Two spinless fermions in a harmonic trap with a dimple, in one dimension

Two spinless fermions (ħ = m = 1) move in the continuum on the whole line, in the potential v(x) = 0.5x² − 2 exp(−(x − 0.25)²/0.25). They have the Rydberg-dressed repulsion w(r) = 2/[1 + r⁶]. E is the lowest level, and E′ the second level.

Bounds, including those on v and orbital energies, are rounded outwards (lower ones down, upper ones up). Gaps come from the printed numbers.

Cutting the line at ±5 with Neumann conditions can only lower E, and v ≥ 12.499 outside. With one or two particles out there, their repulsion dropped and the rest bounded as below, the energy is at least −0.527 + 12.499 = 11.972 or 2 × 12.499 = 24.998. So a lower bound for |x| < 5 holds on the whole line, up to 11.972.

Inside the cuts, orbitals 1 to 6 have energies of at least −0.527, 1.263, 2.259, 3.302, 4.321, 5.336. Dropping w gives E ≥ −0.527 + 1.263 = 0.736.

A preliminary trial state gives E ≤ 1.3. Bazley's inequality w ≥ P[P(w + c)⁻¹P]⁻¹P − c holds for any projection P and shift c > 0. If P keeps the orbital products with energy under the cutoff 1.3 + c, all others stay at or above 1.3, and a finite matrix gives the bound. For the orbitals (1,2) alone, ⟨w⟩ ≈ 0.994 − 0.299 ≈ 0.695 would become 1/0.6862 − 1 ≈ 0.457 at c = 1. The cutoff 2.3 keeps (1,2) and (1,3), where 1/(w + 1) ≈ [[0.686, −0.041], [−0.041, 0.748]]. From unrounded entries and orbital energies, H becomes [[1.199, 0.080], [0.080, 2.074]], which gives 1.191. The best trial state's main configurations in the first eight orbitals have these uncertified weights.
orbitals | energy | in that matrix's lowest state | in the best trial state
(1,2) | −0.527 + 1.263 = 0.736 | 0.9919 | 0.9471
(1,4) | −0.527 + 3.302 = 2.775 | left out | 0.0208
(2,3) | 1.263 + 2.259 = 3.522 | left out | 0.0157
(1,3) | −0.527 + 2.259 = 1.732 | 0.0081 | 0.0118
(3,4) | 2.259 + 3.302 = 5.561 | left out | 0.0019
(2,5) | 1.263 + 4.321 = 5.584 | left out | 0.0011
(1,6) | −0.527 + 5.336 = 4.809 | left out | 0.0005
all others | – | under 0.0005 | 0.0011

Rayleigh–Ritz with walls at ±5 gives upper bounds, and gaps are relative to w's effect, 0.560.
c | cutoff | Neumann states | lower | upper | gap | time
1 | 2.3 | 2 | 1.19 | 1.42 | 41% | 60 ms
3 | 4.3 | 5 | 1.280 | 1.321 | 7.3% | 90 ms
7 | 8.3 | 17 | 1.2949 | 1.2992 | 0.77% | 0.095 s
15 | 16.3 | 64 | 1.29615 | 1.29664 | 0.088% | 0.11 s
30 | 31.3 | 185 | 1.29636 | 1.29649 | 0.023% | 0.17 s
At the fixed cutoff 16.3, c = 0.75 gives 1.29254, c = 7.5 gives 1.29575, c = 15 gives 1.29615 and c = 16.5 gives only the omitted states' 16.3 − 16.5 = −0.2. Altogether 1.29636 ≤ E ≤ 1.29649.

The same method encloses the other states.
state | bound without w (inside the cuts) | main orbitals and weight | lower | upper | minus E
second level | 1.732 | (1,3), 95% | 2.17010 | 2.17021 | [0.87361, 0.87385]
third level | 2.775 | (1,4), 94% | 3.18280 | 3.18292 | [1.88631, 1.88656]

Other repulsions give:
w | E | E′ − E
0.2/[1 + r⁶] | [0.80492, 0.80493] | [0.98029, 0.98031]
0.5/[1 + r⁶] | [0.90169, 0.90172] | [0.95790, 0.95795]
1/[1 + r⁶] | [1.04910, 1.04915] | [0.92475, 0.92484]
3/[1 + r⁶] | [1.49049, 1.49070] | [0.83952, 0.83991]